Closed-form bounds for a C₂₄H₁₆ hydrocarbon with five hexagons in the Hubbard model

The molecule is C₂₄H₁₆, with the SMILES C=Cc1cc2cccc3ccc4ccc(-c5ccccc5)c1c4c32. Its 24 carbons, numbered in that order, have one π orbital each, and the 28 bonds are 1–2–…–21, 22–23–24, 3–22, 5–24, 9–24, 12–23, 15–22 and 16–21. The Hamiltonian is H = −t Σ hᵢⱼ + U Σ nᵢ↑nᵢ↓, where hᵢⱼ = Σσ (c†ᵢσ cⱼσ + h.c.) hops along a bond. Here t = 1 and U = 3, so energies are in units of t.

We bracket E₀, the lowest energy of this finite lattice model with 24 π electrons, from the bond graph and its spectrum. Working figures are rounded, while bounds come from interval arithmetic.

Bounds are rounded outwards (lower ones down, upper ones up), and working figures to the nearest. Gaps and percentages come from the printed bounds, and a percentage after “at least” is rounded down.

The graph is bipartite, with the 12 atoms 1, 3, 5, 7, 9, 11, 13, 15, 17, 19, 21 and 23 on one sublattice and 12 on the other, so by Lieb's theorem the ground state has spin 0. Its adjacency matrix A has no zero eigenvalues, and the eigenvalues are ±x, where y = x² solves y¹² − 28y¹¹ + 337y¹⁰ − … + 144 = 0. So x = 2.5862, 2.2151, 1.9378, 1.9230, 1.4845, 1.3631, 1.2338, 1 (twice), 0.8264, 0.7416 and 0.3674. Dropping the repulsion gives E₀ ≥ −2Σx ≥ −33.358.

At half filling the repulsion equals 1.5Σ(nᵢ − 1)². Give each atom all of its repulsion and half of each hop. Its d neighbours act as one orbital with hopping √d/2, so that star's lowest energy is 0.75 − √(0.5625 + d). With one of degree 1, 14 of degree 2 and nine of degree 3, E₀ ≥ −0.5000 − 14×0.8508 − 9×1.1375 = −22.6487.

Langer and Mattis's bound splits H − 18 by spin, into two copies of Tσ + 0.75Σsᵢ(nᵢσ − ½), where Tσ is one spin's hopping and sᵢ = 2nᵢ,−σ − 1 = ±1 is conserved. With s the diagonal matrix of those signs, each is at least −½tr√(A² + 0.5625 − 0.75(As + sA)). Changing sign on one sublattice reverses only the last term, so by concavity it can be dropped:
E₀ ≥ 18 − tr√(A² + 0.5625) ≈ 18 − 2(2.6928 + 2.3386 + 2.0779 + 2.0641 + 1.6632 + 1.5558 + 1.4439 + 2×1.2500 + 1.1160 + 1.0547 + 0.8352) = −20.6844, and the certified bound is E₀ ≥ −20.685.

For upper bounds, let the two spins fill the negative levels of −A with opposite staggered potentials ±Δ. At Δ = 0.8, with ω = √(x² + Δ²), each eigenvalue ±x contributes −x²/ω to the hopping energy and Δ/ω to the total staggered moment.

x | eigenvalues | ω | x²/ω | Δ/ω
2.5862 | 2 | 2.7071 | 2.4707 | 0.2955
2.2151 | 2 | 2.3551 | 2.0834 | 0.3397
1.9378 | 2 | 2.0964 | 1.7912 | 0.3816
1.9230 | 2 | 2.0828 | 1.7755 | 0.3841
1.4845 | 2 | 1.6863 | 1.3068 | 0.4744
1.3631 | 2 | 1.5805 | 1.1756 | 0.5062
1.2338 | 2 | 1.4705 | 1.0352 | 0.5440
1.0000 | 4 | 1.2806 | 0.7809 | 0.6247
0.8264 | 2 | 1.1502 | 0.5938 | 0.6955
0.7416 | 2 | 1.0909 | 0.5041 | 0.7333
0.3674 | 2 | 0.8803 | 0.1533 | 0.9088

The hopping energy is −28.9028, and the moment per atom is m = 0.54271. Each atom's double occupancy is (1 − mᵢ²)/4, and uneven moments only lower the total, so this spin-density wave's repulsion is at most 18(1 − m²) ≈ 12.6984, and E₀ ≤ −16.204. A self-consistent unrestricted determinant reaches −16.268, with |n↑ − n↓| = 0.77 (1), 0.62 (2, 4), 0.60 (6, 8), 0.59 (10, 11, 13), 0.58 (14, 17, 21), 0.57 (19), 0.56 (7, 18, 20), 0.50 (3, 15), 0.48 (16, 22) and 0.46 (5, 9, 12, 23, 24) on the atoms in brackets.

The free determinant Φ can also be mixed with Σ(nᵢ↑ − ½)(nᵢ↓ − ½)Φ. Φ's bond orders pᵢⱼ = (sign A)ᵢⱼ run from 0.389 on 15–16 to 0.900 on 1–2. Before rounding, they have Σp⁴ = 4.338 over all pairs and Σp³ = 6.493 over bonds. By Wick's theorem the new state has norm² v = (24 + 2×4.338)/16 = 2.042, and lies (33.358 + 2×6.493)/(4v) = 5.674 above Φ. This two-state mixture has about −15.358 + 2.837 − √(2.837² + 9v), and gives E₀ ≤ −17.661.

A product of singlets puts the six-electron ground state on the hexagons {5, 6, 7, 8, 9, 24}, {12, 13, 14, 15, 22, 23} and {16, 17, 18, 19, 20, 21} (at most −4.4333 each) and the two-electron one on 1–2, 3–4 and 10–11 (1.5 − √6.25 = −1.0000 each). The other seven bonds average to zero, so E₀ ≤ −16.299.

With the two-state mixture, −20.685 ≤ E₀ ≤ −17.661, a gap of 17% of that state's binding energy from separate atoms. A matrix-product state of bond dimension 200 reaches −18.841, so at least 39% of that gap is on the upper side. The ground state is also a trial state at any other U′, with energy E₀ + (U′ − 3)D, where D = Σ⟨nᵢ↑nᵢ↓⟩. Langer and Mattis's bound is −28.045 at U′ = 1 and −14.339 at U′ = 6, so (−14.339 + 18.841)/3 ≤ D ≤ (−18.841 + 28.045)/2. The mean double occupancy D/24 therefore lies between 0.062 and 0.192.